Cutting an acyclic C₁₄H₁₆ non-Kekulé diradical into fragments: lower bounds in the Hubbard model

The molecule is C₁₄H₁₆, with the SMILES [CH2]C(=C)C=CC=CC=CC(=C)C([CH2])=C. Its 14 carbons, numbered in that order, have one π orbital each, and the 13 bonds are 1–2–3, 4–5–…–11, 12–13, 2–4, 10–12 and 12–14. The Hamiltonian is H = −t Σ hᵢⱼ + U Σ nᵢ↑nᵢ↓, where hᵢⱼ = Σσ (c†ᵢσ cⱼσ + h.c.) hops along a bond. Here t = 1 and U = 2, so energies are in units of t.

We bound E₀, the lowest energy of this finite lattice model with 14 π electrons, using interacting pieces of at most six atoms.

Bounds are rounded outwards (lower ones down, upper ones up), unless marked “about”. Gaps and percentages come from the printed numbers.

From above, the best determinant found, with Sᶻ = 1, gives −9.829 and a matrix-product state of bond dimension 200 gives E₀ ≤ −10.600, with a hopping energy of −14.9. For a lower bound, put xᵢ = nᵢ − 1 and qᵢ = xᵢ²/2. Since Σxᵢ = 0, the on-site terms equal 2Σqᵢ. If H is cut into pieces, E₀ is at least the sum of their lowest eigenvalues, each taken over all electron numbers N and spins S (Anderson's bound).

Start with the bonds. Each term is shared equally among those of the 13 pieces that contain it. Like pieces share a row.

piece | how many | N, S | energy ≥
−h₁₂ + 2q₁ + (2/3)q₂ | 5 | 2, 0 | −1.4416
−h₂₄ + (2/3)q₂ + q₄ | 2 | 2, 0 | −1.6263
−h₄₅ + q₄ + q₅ | 5 | 2, 0 | −1.5616
−h₁₀,₁₂ + (2/3)(q₁₀ + q₁₂) | 1 | 2, 0 | −1.6943

So E₀ ≥ −5×1.4416 − 2×1.6263 − 5×1.5616 − 1.6943 = −19.9629. The pieces' ground states disagree: ⟨q₁₀⟩ is 0.171 in {10, 11} but 0.209 in {10, 12} (the symmetry-averaged trial state has 0.182). Moving a little of a term to the piece where it contributes the higher energy raises the sum.

The next table tunes the shares, then adds a free-electron piece that spans the whole graph (its minimum is −Σ|one-electron levels|), and then lets overlapping pieces trade terms Sᵢ·Sⱼ, xᵢxⱼ and longer hops that cancel in the sum. A piece that lies inside a larger one is dropped.

pieces | how many | atoms in each | equal | tuned | free piece | trades | gap/hopping energy | seconds
bonds | 13 | 2 | −19.963 | −19.926 | −14.215 | −14.215 | 24% | 0.9
stars (an atom and its neighbours) | 9 | 3–4 | −12.437 | −11.563 | −11.545 | −11.523 | 6.2% | 1.3
connected triples | 15 | 3 | −13.734 | −13.008 | −12.446 | −12.387 | 12% | 1.9
connected sets of four | 16 | 4 | −13.802 | −11.451 | −11.421 | −11.036 | 2.9% | 4.3
bonds with all their neighbours | 8 | 4–6 | −12.522 | −11.304 | −11.289 | −10.932 | 2.2% | 6.0

For the bonds with all their neighbours, the three steps remove 63%, 1% and 19% of the equal shares' gap. Without the free piece, the tuned bonds do worse than simply dropping U, which gives about −15.97.

Here is a whole certificate on the bonds with all their neighbours, with the shares from the column “tuned” rounded. Two pieces are left with no terms. A piece's slack is its mean in the trial state less its bound.

piece | copies | N, S | energy ≥ | slack
−(h₁₂ + h₂₃ + h₂₄) − 0.25h₄₅ + 2(q₁ + q₂ + q₃) + 1.3q₄ − 0.35q₅ | 1 | 5, 1/2 | −2.673 | 0.086
−0.75(h₄₅ + h₅₆) − 0.15h₆₇ + 0.7q₄ + 2.25q₅ + 1.05q₆ − 0.25q₇ | 1 | 4, 0 | −1.549 | 0.161
−0.25h₅₆ − 0.65h₆₇ − 0.3h₇₈ + 0.1q₅ + 1.1q₆ + 1.15q₇ + 0.15q₈ | 1 | 4, 0 | −1.166 | 0.148
−0.2h₆₇ − 0.7h₇₈ − 0.65h₈₉ − 0.15q₆ + 1.1q₇ + 1.85q₈ + 0.6q₉ | 1 | 4, 0 | −1.478 | 0.164
−0.35(h₈₉ + h₁₀,₁₂) − 0.85h₉,₁₀ − 0.75h₁₀,₁₁ + 1.5q₉ + 1.4q₁₀ + 1.7q₁₁ − 0.05q₁₂ | 1 | 5, 1/2 | −1.989 | 0.136
−0.15h₉,₁₀ − 0.25h₁₀,₁₁ − 0.65h₁₀,₁₂ − (h₁₂,₁₃ + h₁₂,₁₄) − 0.1q₉ + 0.6q₁₀ + 0.3q₁₁ + 2.05q₁₂ + 2(q₁₃ + q₁₄) | 1 | 5, 1/2 or 7, 1/2 | −2.475 | 0.034

So E₀ ≥ −2.673 − 1.549 − 1.166 − 1.478 − 1.989 − 2.475 = −11.330. The slacks add up to 0.729, which is this certificate's gap up to rounding, and 22% of that lies in the piece on {6, 7, 8, 9}. The best entry in the table of all the cuts gives −10.932 ≤ E₀ ≤ −10.600.